Order of two Bloch levels at X in a rectangular lattice with plane group pg

A particle in the infinite continuum has H = −∇² + V, with

V = 0.8 C₁ + 0.8 C₂ − C₃
C₁ = cos x
C₂ = sin x cos y
C₃ = cos x sin 2y

The coordinates are the phases bᵢ·r of the cell's reciprocal basis, so ∇² = ∂x² + 0.75∂y², with energies in units of ħ²b₁²/2m. Reciprocal vectors G = (h, j) have integer entries, and |G|² = h² + 0.75j².

At Bloch vector k = (1/2, 0), sector A is odd under (x, y) → (−x, y + π). Sector B is even under (−x, y + π). Bound their lowest levels, E_A and E_B, and Δ = E_B − E_A.

Bounds are rounded outwards (lower ones down, upper ones up). Percentages and bounds on Δ come from the printed numbers.

Term by term V ≥ −(0.8×1 + 0.8×1 + 1×1) = −2.6, and subdividing the cell proves V ≥ v = −1.9.

Sector A has symmetrized waves of kinetic energy 0.25, 1, 1, …, of which twelve are needed.

function | kinetic energy t | mean square
f₁ = sin(x/2) | 0.25 | 1/2
f₂ = cos(x/2) cos y | 1 | 1/4
f₃ = cos(x/2) sin y | 1 | 1/4
f₄ = sin(3x/2) | 2.25 | 1/2
f₅ = cos(3x/2) cos y | 3 | 1/4
f₆ = cos(3x/2) sin y | 3 | 1/4
f₇ = sin(x/2) sin 2y | 3.25 | 1/4
f₈ = sin(x/2) cos 2y | 3.25 | 1/4
f₉ = sin(3x/2) sin 2y | 5.25 | 1/4
f₁₀ = sin(3x/2) cos 2y | 5.25 | 1/4
f₁₁ = cos(x/2) sin 3y | 7 | 1/4
f₁₂ = cos(3x/2) sin 3y | 9 | 1/4

C₁f₁ = −(1/2) f₁ + (1/2) f₄
C₂f₁ = (1/2) f₂ − (1/2) f₅
C₃f₁ = −(1/2) f₇ + (1/2) f₉
Vf₁ = −0.4 f₁ + 0.4 f₂ + 0.4 f₄ − 0.4 f₅ + 0.5 f₇ − 0.5 f₉
C₁f₂ = (1/2) f₂ + (1/2) f₅
C₂f₂ = (1/4) f₁ + (1/4) f₄ + (1/4) f₈ + (1/4) f₁₀
C₃f₂ = (1/4) f₃ + (1/4) f₆ + (1/4) f₁₁ + (1/4) f₁₂
Vf₂ = 0.2 f₁ + 0.4 f₂ − 0.25 f₃ + 0.2 f₄ + 0.4 f₅ − 0.25 f₆ + 0.2 f₈ + 0.2 f₁₀ − 0.25 f₁₁ − 0.25 f₁₂

So f₁ has energy θ = 0.25 − 0.4 = −0.15, and squared couplings (after normalization) w₂ = 0.4²/2 = 0.08, w₄ = 0.4² = 0.16, w₅ = 0.4²/2 = 0.08, w₇ = 0.5²/2 = 0.125 and w₉ = 0.5²/2 = 0.125. Orthogonal to f₁ and f₂, H ≥ t + v ≥ 1 − 1.9 = −0.9. So E = −0.932 is a lower bound if the Schur complement of H − E on f₁ and f₂ is nonnegative. Each other function lowers that by at most the product of its couplings over t + v − E, which leaves 1/2 × [[a, b], [b, c]], with
a = 0.782 − 0.16/1.282 − 0.08/2.032 − 0.125/2.282 − 0.125/4.282 ≥ 0.5338
c = 1.166 − 0.03125/0.032 − 0.04/1.282 − 0.11125/2.032 − 0.02/2.282 − 0.02/4.282 − 0.03125/6.032 − 0.03125/8.032 ≥ 0.0809
|b| = |0.2 − 0.08/1.282 + 0.08/2.032| ≤ 0.177
As a > 0 and ac ≥ b², E_A ≥ −0.932. From above, f₁ + u f₂ has energy (−0.15 + 0.4 u + 0.7 u²)/(1 + 0.5 u²), and u = −0.25 gives E_A ≤ −0.200.

Sector B starts at t = 0.25, 1, 1, …, of which twelve are needed.

function | t | mean square
g₁ = cos(x/2) | 0.25 | 1/2
g₂ = sin(x/2) sin y | 1 | 1/4
g₃ = sin(x/2) cos y | 1 | 1/4
g₄ = cos(3x/2) | 2.25 | 1/2
g₅ = sin(3x/2) sin y | 3 | 1/4
g₆ = sin(3x/2) cos y | 3 | 1/4
g₇ = cos(x/2) cos 2y | 3.25 | 1/4
g₈ = cos(x/2) sin 2y | 3.25 | 1/4
g₉ = cos(3x/2) cos 2y | 5.25 | 1/4
g₁₀ = cos(3x/2) sin 2y | 5.25 | 1/4
g₁₁ = sin(x/2) sin 3y | 7 | 1/4
g₁₂ = sin(3x/2) sin 3y | 9 | 1/4

C₁g₁ = (1/2) g₁ + (1/2) g₄
C₂g₁ = (1/2) g₃ + (1/2) g₆
C₃g₁ = (1/2) g₈ + (1/2) g₁₀
Vg₁ = 0.4 g₁ + 0.4 g₃ + 0.4 g₄ + 0.4 g₆ − 0.5 g₈ − 0.5 g₁₀
C₁g₃ = −(1/2) g₃ + (1/2) g₆
C₂g₃ = (1/4) g₁ − (1/4) g₄ + (1/4) g₇ − (1/4) g₉
C₃g₃ = −(1/4) g₂ + (1/4) g₅ − (1/4) g₁₁ + (1/4) g₁₂
Vg₃ = 0.2 g₁ + 0.25 g₂ − 0.4 g₃ − 0.2 g₄ − 0.25 g₅ + 0.4 g₆ + 0.2 g₇ − 0.2 g₉ + 0.25 g₁₁ − 0.25 g₁₂

Here θ = 0.25 + 0.4 = 0.65, and w₃ = 0.4²/2 = 0.08, w₄ = 0.4² = 0.16, w₆ = 0.4²/2 = 0.08, w₈ = 0.5²/2 = 0.125 and w₁₀ = 0.5²/2 = 0.125. Keeping g₁ and g₃, with E = −0.95 below 1 − 1.9:
a = 1.6 − 0.16/1.3 − 0.08/2.05 − 0.125/2.3 − 0.125/4.3 ≥ 1.354
c = 0.775 − 0.03125/0.05 − 0.04/1.3 − 0.11125/2.05 − 0.02/2.3 − 0.02/4.3 − 0.03125/6.05 − 0.03125/8.05 ≥ 0.042
|b| = |0.2 + 0.08/1.3 − 0.08/2.05| ≤ 0.223
As a > 0 and ac ≥ b², E_B ≥ −0.95. From above, g₁ + u g₃ has energy (0.65 + 0.4 u + 0.3 u²)/(1 + 0.5 u²), and u = −1.5 gives E_B ≤ 0.35.

So far −0.75 ≤ Δ ≤ 1.282, which leaves the order open. Now let P project on a sector's n functions of least kinetic energy, listed above or not. Ritz's upper bound ignores the rest. Schur's lower bound keeps the couplings to them, but lowers V to −1.9 among them. Aronszajn's lowers W = V + 1.9 ≥ 0 to WP(PWP)⁻¹PW, and also bounds the second level, which Temple's inequality needs.

sector | n | Ritz (upper) | Schur | Aronszajn | Temple | (upper − best lower)/splitting | time
A | 1 | −0.15 | −1.03 | −0.96 | no bound | 198% | 3 ms
A | 3 | −0.20 | −0.52 | −0.47 | −1.02 | 66% | 3 ms
A | 8 | −0.334 | −0.380 | −0.376 | −0.460 | 10% | 3 ms
A | 19 | −0.36506 | −0.36561 | −0.36559 | −0.36949 | 0.13% | 4 ms
A | 43 | −0.36555034 | −0.36555115 | −0.36555114 | −0.36556416 | 0.00020% | 6 ms
B | 1 | 0.65 | −0.96 | −0.92 | no bound | 383% | 3 ms
B | 3 | 0.24 | −0.26 | −0.16 | no bound | 98% | 3 ms
B | 8 | 0.082 | 0.031 | 0.034 | −0.540 | 12% | 3 ms
B | 19 | 0.04427 | 0.04390 | 0.04391 | 0.03344 | 0.088% | 4 ms
B | 43 | 0.0439506 | 0.0439474 | 0.0439474 | 0.0437723 | 0.00078% | 6 ms

Hence 0.40949774 ≤ Δ ≤ 0.40950174, and A is lower. Among all the levels at this k (uncertified), E_A is band 1 and E_B is band 2.

First-order perturbation theory gives Δ = 0.8. Second order gives −0.15 − 0.08/0.75 − 0.16/2 − 0.08/2.75 − 0.125/3 − 0.125/5 ≈ −0.432 for A, which is provably too low, by about 16% of |Δ|. For B it gives 0.65 − 0.08/0.75 − 0.16/2 − 0.08/2.75 − 0.125/3 − 0.125/5 ≈ 0.368, which is provably too high, by about 79% of |Δ|.

Against E_A ≈ −0.3656, at n = 8 the Ritz value, −0.3348, is 0.0308 too high and the Schur bound, −0.3792, is 0.0136 too low. The omitted part of the state has mean kinetic energy 5.5 and mean potential −0.3 (uncertified), where the bound assumes −1.9. Giving every omitted function the least of their kinetic energies, 5.25, makes the Schur bound −0.3816, which multiplies its error by 1.2. Using the floor −2.6 instead makes the Schur bound −0.3891, which multiplies its error by 1.7.